Randomly cut springs in a harmonic square lattice: the zero-point energy

Atoms of mass 1 (A) and 1/2 (B) on an infinite square lattice with A and B atoms in a chessboard pattern move in two dimensions. A spring along the unit vector d costs ½K(d·(x_i − x_j))², with K = 4 to first neighbours (2 springs per atom) and K = 1 to second neighbours (2 springs per atom). Independently, with probability 1/3, each spring is removed.
Bound the quantum ground-state energy per atom, e, with ħ = 1.

Bounds and ranges, including those in percent, are rounded outwards (lower ends down, upper ends up). Gaps and other percentages come from the printed bounds.

Let ξ = 1 or 0 be the factor on a spring's stiffness, so that ξ_k = ⟨ξᵏ⟩ = 2/3 for every k ≥ 1. With D the force-constant matrix in mass-weighted coordinates, e = ½ tr √D per atom. This is 3.60773 to 3.60823 if every ξ = 1, and 0 if every ξ = 0. It is jointly concave in the ξ's and, as a trace norm, jointly convex in their square roots. By Jensen's inequality, the uniform crystal with ξ = 2/3 gives e ≤ 2.947, and that with ξ = 4/9 = ⟨√ξ⟩² gives e ≥ 2.405. The latter is also the energy of two pure domains, up to rounding.

At most μ₀ = 2 modes per atom can have ω > 0. The moments μ_k = tr Dᵏ per atom are sums over closed walks on the springs. Staying on one has the weight K(1/m_i + 1/m_j), and stepping to another at the same atom ±K/m times the cosine of their angle. Using one spring j times brings a factor ξ_j:
μ₁ = 30ξ₁ = 20
μ₂ = 308ξ₂ + 330ξ₁² = 352
μ₃ = 3528ξ₃ + 9612ξ₁ξ₂ + 2160ξ₁³ = 7264
μ₄ = 41744ξ₄ + 143136ξ₁ξ₃ + 70002ξ₂² + 124228ξ₁²ξ₂ + 6208ξ₁⁴ = 13007944/81

Now 2e sums ω over the modes, and μ_k sums ω²ᵏ. By Hölder's inequality, e ≤ ½√(μ₀μ₁) ≤ 3.163 and e ≥ ½√(μ₁³/μ₂) ≥ 2.383. Polynomials that are nonnegative for ω ≥ 0 and have no odd power beyond ω, summed over the modes, do better:
(ω − 2)²(ω − 4.5)²(ω² + 13ω + 51.25) = ω⁶ − 57.5ω⁴ + 1647.8125ω² − 4943.25ω + 4151.25 ≥ 0, so 9886.5e ≤ 4151.25μ₀ + 1647.8125μ₁ − 57.5μ₂ + μ₃, or e ≤ 2.861.
ω(ω − 3)²(ω − 5)²(79ω³ + 1264ω² + 7201ω + 15360) = 79ω⁸ − 5597ω⁶ + 145549ω⁴ − 2066175ω² + 3456000ω ≥ 0, so 6912000e ≥ 2066175μ₁ − 145549μ₂ + 5597μ₃ − 79μ₄, or e ≥ 2.612.

Such polynomials with n double roots need the moments up to μ_2n, and the best roots are Gauss nodes. The moments are exact, from an expansion in the fluctuations of ξ with the listed number of terms.
n | μ_2n/μ_(2n−1) | terms | e ≥ | e ≤ | gap/upper bound | seconds from n − 1 to n
2 | 22.1 | 1512 | 2.622 | 2.858 | 8.3% | 0.006
3 | 23.6 | 20312 | 2.706 | 2.811 | 3.7% | 0.04
4 | 24.5 | 232768 | 2.734 | 2.796 | 2.2% | 0.6
5 | 25.0 | 2732684 | 2.751 | 2.789 | 1.4% | 9
In all, 2.751 ≤ e ≤ 2.789.

The random mixture lies 14.3% to 16.0% above two pure domains. At other probabilities, with n = 4:
probability | μ₁ | μ₂ | e ≥ | e ≤ | excess over domains
0.1 | 27 | 544.5 | 3.357 | 3.388 | 3.3% to 4.4%
0.25 | 22.5 | 416.625 | 2.971 | 3.019 | 9.7% to 11.6%
0.5 | 15 | 236.5 | 2.198 | 2.299 | 21.8% to 27.5%
0.75 | 7.5 | 97.625 | 1.2068 | 1.2259 | 33.7% to 36.0%
0.9 | 3 | 34.1 | 0.50423 | 0.50690 | 39.7% to 40.6%